A sum of squares for the XYZ model on an open chain of four sites

Each site has a spin ½ with Pauli matrices X, Y, Z, and a string is a product of these. Enclose the lowest eigenvalue E₀ of
  (a) H = 3X₁X₂ + 3X₂X₃ + 3X₃X₄ + 2Y₁Y₂ + 4Y₂Y₃ + 2Y₃Y₄ + 3Z₁Z₂ + 3Z₂Z₃ + 3Z₃Z₄
  (b) H = X₁X₂ + X₂X₃ + X₃X₄ + Y₁Y₂ + 3Y₂Y₃ + Y₃Y₄ + 4Z₁Z₂ + Z₂Z₃ + 4Z₃Z₄
  (c) H = X₁X₂ + 3X₂X₃ + X₃X₄ − Y₁Y₂ + 3Y₂Y₃ − Y₃Y₄ + 4Z₁Z₂ + 4Z₂Z₃ + 4Z₃Z₄

(a) Giving each term its own lowest eigenvalue, E₀ ≥ −26. The aim is to write the energy as a constant plus squares A†A, whose means cannot be negative. H is unchanged by the site permutation (1 4)(2 3). Average the ground state over the group that this generates, and write ≃ between operators that then have equal means. Then H ≃ 6X₁X₂ + 3X₂X₃ + 4Y₁Y₂ + 4Y₂Y₃ + 6Z₁Z₂ + 3Z₂Z₃. In A†A, two strings with real coefficients leave a cross term only if they commute, and a relative factor i reverses that. Take
  A₁ = 6X₂X₃ − 3Y₂Y₃ + 2iY₁Z₂X₃ + 4X₁X₃ + Z₁Z₃
    A₁†A₁ = 66 + 36Z₂Z₃ + 24Y₁Y₂ + 48X₁X₂ − 16Z₁Z₂ − 8Y₁Y₃
  A₂ = 4X₂X₃ + 3Y₂Y₃ − 8Z₂Z₃ + iY₁Z₂X₃ − 8Z₁Z₃
    A₂†A₂ = 154 − 24Z₂Z₃ + 64Y₂Y₃ + 8Y₁Y₂ + 48X₂X₃ + 16Y₁Y₃ + 128Z₁Z₂
Let W = 2A₁†A₁ + A₂†A₂, and compare it with the energy term by term:
operator | coefficient in W | in 16H
X₁X₂ | 2·48 = 96 | 96
X₂X₃ | 48 | 48
Y₁Y₂ | 2·24 + 8 = 56 | 64
Y₂Y₃ | 64 | 64
Z₁Z₂ | 2·(−16) + 128 = 96 | 96
Z₂Z₃ | 2·36 − 24 = 48 | 48
Y₁Y₃ | 2·(−8) + 16 = 0 | 0
1 | 2·66 + 154 = 286 | 0
So 16H ≃ W − 286 + 8Y₁Y₂. As ⟨W⟩ ≥ 0 and no string's mean exceeds 1 in size, E₀ ≥ (−286 − 8)/16 = −147/8 = −18.375.

For an upper bound, take these blocks side by side (unnormalized, with Z = 1 on ↑):
  |↑↓⟩ − |↓↑⟩ on sites 1 and 2, with ⟨X₂⟩ = ⟨Y₂⟩ = ⟨Z₂⟩ = 0, ⟨X₁X₂⟩ = ⟨Y₁Y₂⟩ = ⟨Z₁Z₂⟩ = −1
  |↑↓⟩ − |↓↑⟩ on sites 3 and 4, with ⟨X₃⟩ = ⟨Y₃⟩ = ⟨Z₃⟩ = 0, ⟨X₃X₄⟩ = ⟨Y₃Y₄⟩ = ⟨Z₃Z₄⟩ = −1
A term's mean is the product of its parts' means in the blocks. This gives ⟨H⟩ = 3·(−1) + 3·(−1) + 2·(−1) + 2·(−1) + 3·(−1) + 3·(−1) = −16.

Hence −18.375 ≤ E₀ ≤ −16, a gap of 15% of the trial energy's depth below the spectrum's mean (at 0). Numerically (uncertified) E₀ ≈ −18.0000, so the upper bound has 84% of the slack. Of the unrounded lower bound's slack in the ground state, in shares rounded to add up, the squares in turn hold 10%, 71%, and the leftover terms 19%.

(b) Term by term, E₀ ≥ −17. Average as before. Then H ≃ 2X₁X₂ + X₂X₃ + 2Y₁Y₂ + 3Y₂Y₃ + 8Z₁Z₂ + Z₂Z₃. Take
  A₁ = 10X₂X₃ − X₃X₄ − 4Y₂Y₃ + 10iX₂Z₃Y₄
    A₁†A₁ = 217 − 20X₂X₄ + 80Z₂Z₃ + 200Y₃Y₄ ≃ 217 − 20X₁X₃ + 80Z₂Z₃ + 200Y₁Y₂
  A₂ = 3 + 10Y₂Y₃ − Z₂Z₃ + 8iZ₁X₂Y₃ − 2iX₁Z₂Y₃
    A₂†A₂ = 178 + 60Y₂Y₃ − 6Z₂Z₃ + 20X₂X₃ + 160Z₁Z₂ + 40X₁X₂ + 4X₁X₃ − 32Y₁Y₂
Let W = A₁†A₁ + 3A₂†A₂:
operator | in W | in 60H
X₁X₂ | 3·40 = 120 | 120
X₂X₃ | 3·20 = 60 | 60
Y₁Y₂ | 200 + 3·(−32) = 104 | 120
Y₂Y₃ | 3·60 = 180 | 180
Z₁Z₂ | 3·160 = 480 | 480
Z₂Z₃ | 80 + 3·(−6) = 62 | 60
X₁X₃ | −20 + 3·4 = −8 | 0
1 | 217 + 3·178 = 751 | 0
So 60H ≃ W − 751 + 16Y₁Y₂ − 2Z₂Z₃ + 8X₁X₃. Thus E₀ ≥ (−751 − 16 − 2 − 8)/60 = −12.95.

For an upper bound, start from the state with X₁X₂ = Z₁Z₂ = Z₃Z₄ = Y₃Y₄ = −1. With c = cos θ and s = sin θ, U = exp(iθG/2) has U†PU = cP + i·sPG if P anticommutes with G. Apply U in turn for
  G = Y₂X₃Z₄, c₁ = 24/25, s₁ = 7/25
  G = Z₂X₃Y₄, c₂ = 24/25, s₂ = −7/25
Only products of the fixed strings have nonzero means in the starting state, so ⟨X₁X₂⟩ = ⟨X₃X₄⟩ = −c₁c₂ = −576/625, ⟨X₂X₃⟩ = s₁s₂ = −49/625, ⟨Y₁Y₂⟩ = ⟨Y₃Y₄⟩ = −c₂ = −24/25, ⟨Y₂Y₃⟩ = −s₁ = −7/25, ⟨Z₁Z₂⟩ = ⟨Z₃Z₄⟩ = −c₁ = −24/25, ⟨Z₂Z₃⟩ = s₂ = −7/25. This gives ⟨H⟩ = −576/625 − 49/625 − 576/625 − 24/25 + 3·(−7/25) − 24/25 + 4·(−24/25) − 7/25 + 4·(−24/25) = −12.6416.

Hence −12.95 ≤ E₀ ≤ −12.6416, a gap of 2.4% of the trial energy's depth below the spectrum's mean (at 0). Numerically E₀ ≈ −12.7083, so the lower bound has 78% of the slack. The squares hold 6%, 8%, and the leftover terms 86%.

(c) Term by term, E₀ ≥ −22. Average as before. Then H ≃ 2X₁X₂ + 3X₂X₃ − 2Y₁Y₂ + 3Y₂Y₃ + 8Z₁Z₂ + 4Z₂Z₃. Take
  A₁ = 2 + 6X₂X₃ − 3Y₂Y₃ − iY₁Z₂X₃ − 2iZ₁Y₂X₃ + iZ₁X₂Y₃ + X₁X₃
    A₁†A₁ = 56 + 24X₂X₃ − 12Y₂Y₃ + 4X₁X₃ + 32Z₂Z₃ − 16Y₁Y₂ + 20Z₁Z₂ + 16X₁X₂
  A₂ = X₁X₂ − 11X₂X₃ + 8Z₂Z₃ + 10iX₂Y₃Z₄
    A₂†A₂ = 286 − 22X₁X₃ + 176Y₂Y₃ + 220Z₃Z₄ ≃ 286 − 22X₁X₃ + 176Y₂Y₃ + 220Z₁Z₂
Let W = 5A₁†A₁ + A₂†A₂:
operator | in W | in 40H
X₁X₂ | 5·16 = 80 | 80
X₂X₃ | 5·24 = 120 | 120
Y₁Y₂ | 5·(−16) = −80 | −80
Y₂Y₃ | 5·(−12) + 176 = 116 | 120
Z₁Z₂ | 5·20 + 220 = 320 | 320
Z₂Z₃ | 5·32 = 160 | 160
X₁X₃ | 5·4 − 22 = −2 | 0
1 | 5·56 + 286 = 566 | 0
So 40H ≃ W − 566 + 4Y₂Y₃ + 2X₁X₃. Thus E₀ ≥ (−566 − 4 − 2)/40 = −143/10 = −14.3.

For an upper bound, take these blocks side by side:
  |↓⟩ on site 1, with ⟨X₁⟩ = ⟨Y₁⟩ = 0, ⟨Z₁⟩ = −1
  3|↑↓↑⟩ − |↓↑↑⟩ on sites 2, 3 and 4, with ⟨X₂⟩ = ⟨Y₂⟩ = ⟨X₃X₄⟩ = ⟨Y₃Y₄⟩ = 0, ⟨Z₂⟩ = 4/5, ⟨X₂X₃⟩ = ⟨Y₂Y₃⟩ = −3/5, ⟨Z₂Z₃⟩ = −1, ⟨Z₃Z₄⟩ = −4/5
This gives ⟨H⟩ = 3·(−3/5) + 3·(−3/5) + 4·(−1)·(4/5) + 4·(−1) + 4·(−4/5) = −14.

Hence −14.3 ≤ E₀ ≤ −14, a gap of 2.1% of the trial energy's depth below the spectrum's mean (at 0). Numerically E₀ ≈ −14.0631, so the lower bound has 79% of the slack. The squares hold 24%, 37%, and the leftover terms 39%.